Cutting an open sawtooth chain of 5 triangles into fragments: lower bounds in the Hubbard model

The 11 sites have one orbital each, and the 15 bonds are 1–2–3–4–5–6, 1–7, 2–7, 2–8, 3–8, 3–9, 4–9, 4–10, 5–10, 5–11 and 6–11. The Hamiltonian is H = −t Σ hᵢⱼ + U Σ nᵢ↑nᵢ↓, where hᵢⱼ = Σσ (c†ᵢσ cⱼσ + h.c.) hops along a bond. Here t = 1 and U = 4, so energies are in units of t.

We bound E₀, the lowest energy of this finite lattice model with nine electrons, using interacting pieces of at most five sites.

Bounds are rounded outwards (lower ones down, upper ones up, after a tiny safety margin that can shift even round values), unless marked “about”. Gaps and percentages come from the printed numbers.

From above, the best determinant found gives −9.340 and a Lanczos vector of spin 1/2 over 152,460 determinants gives E₀ ≤ −11.028, with a hopping energy of −14.2. For a lower bound, put xᵢ = nᵢ − 1 and qᵢ = xᵢ²/2. Since Σxᵢ = −2, the on-site terms equal 4Σqᵢ − 4, and any multiple μ(Σxᵢ + 2) can be subtracted. If H is cut into pieces, E₀ is at least the sum of their lowest eigenvalues, each taken over all electron numbers N and spins S (Anderson's bound).

Start with the bonds. Each term is shared equally among those of the 15 pieces that contain it. Here μ = −3, which leaves a constant of 2. Like pieces share a row.

piece | how many | N, S | energy ≥
−h₁₂ + 2q₁ + q₂ + (3/2)x₁ + (3/4)x₂ | 10 | 2, 0 | −1.450
−h₁₇ + 2(q₁ + q₇) + (3/2)(x₁ + x₇) | 2 | 1, 1/2 | −1.501
−h₂₃ + q₂ + q₃ + (3/4)(x₂ + x₃) | 3 | 2, 0 | −1.562

So E₀ ≥ 2 − 10×1.450 − 2×1.501 − 3×1.562 = −20.188. The pieces' ground states disagree: ⟨q₁⟩ is 0.179 in {1, 2} but 0.250 in {1, 7} (the symmetry-averaged trial state has 0.152). Moving a little of a term to the piece where it contributes the higher energy raises the sum.

The next table tunes the shares, then adds a free-electron piece that spans the whole graph (its minimum is −Σ|one-electron levels|), and then lets overlapping pieces trade terms Sᵢ·Sⱼ, xᵢxⱼ and longer hops that cancel in the sum. Each entry has its own tuned μ. A piece that lies inside a larger one is dropped.

pieces | how many | sites in each | equal | tuned | free piece | trades | gap/hopping energy | seconds
bonds | 15 | 2 | −20.076 | −19.797 | −14.107 | −14.107 | 22% | 0.6
stars (a site and its neighbours) | 4 | 5 | −12.616 | −11.510 | −11.510 | −11.364 | 2.4% | 1.5
connected triples | 21 | 3 | −16.055 | −13.078 | −12.540 | −12.436 | 9.9% | 1.2
triangles | 5 | 3 | −13.199 | −13.089 | −12.540 | −12.540 | 11% | 0.2
connected sets of four | 28 | 4 | −15.010 | −12.108 | −12.095 | −11.945 | 6.5% | 3.4

For the stars, the three steps remove 70%, 0% and 9% of the equal shares' gap. Without the free piece, the tuned bonds do worse than simply dropping U, which gives about −16.00.

Here is a whole certificate on the stars, with the shares from the column “trades” rounded. Here μ = −1.05, which leaves a constant of −1.9. Copies are images under the symmetries of H. A piece's slack is its mean in the symmetry-averaged trial state less its bound.

piece | copies | N, S | energy ≥ | slack
−0.94(h₁₂ + h₂₇) − 0.06(h₁₃ + h₃₇) − h₁₇ − 0.01(h₁₈ + h₇₈) − 0.37h₂₃ − 0.66h₂₈ − 0.17h₃₈ + 4(q₁ + q₇) + 3.81q₂ + 0.15q₃ + 1.47q₈ + 1.05(x₁ + x₇) + 1.02x₂ − 0.05x₃ + 0.48x₈ − 0.08x₂x₃ + 0.29x₂x₈ − 0.42x₃x₈ − 0.08S₂·S₃ + 0.27S₂·S₈ − 0.34S₃·S₈ | 2 | 4, 1 | −2.478 | 0.039
−0.51h₂₃ − 0.05(h₂₄ + h₂₉) − 0.33h₂₈ − 0.45h₃₄ − 0.83h₃₈ − 0.7h₃₉ − 0.25h₄₉ + 0.01h₈₉ + 0.19q₂ + 3.74q₃ + 0.11q₄ + 2.53q₈ + 2q₉ − 0.1x₂ + 1.07x₃ − 0.08x₄ + 0.57x₈ + 0.52x₉ + 0.08x₂x₃ − 0.29x₂x₈ + 0.42(x₃x₈ + x₃x₉) − 0.42x₄x₉ + 0.08S₂·S₃ − 0.27S₂·S₈ + 0.34S₃·S₈ + 0.26S₃·S₉ − 0.26S₄·S₉ | 2 | 4, 0 | −1.851 | 0.101
−0.06(h₁₂ + h₂₇ + h₅₆ + h₅,₁₁) + 0.06(h₁₃ + h₃₇ + h₄₆ + h₄,₁₁) + 0.01(h₁₈ + h₆,₁₀ + h₇₈ + h₁₀,₁₁) − 0.12(h₂₃ + h₄₅) + 0.05(h₂₄ + h₂₉ + h₃₅ + h₅₉) − 0.01(h₂₈ + h₅,₁₀ + h₈₉ + h₉,₁₀) − 0.1h₃₄ − 0.05(h₃₉ + h₄₉) + 0.13(x₂ + x₅) + 0.11(x₃ + x₄) + 0.01x₉ | 1 | free | −0.820 | 0.070

So E₀ ≥ −1.9 − 2×2.478 − 2×1.851 − 0.820 = −11.378. The slacks of all copies add up to 0.350, which is this certificate's gap, and 58% of that lies in the piece on {2, 3, 4, 8, 9} and its image. The best entry in the table of all the cuts gives −11.364 ≤ E₀ ≤ −11.028.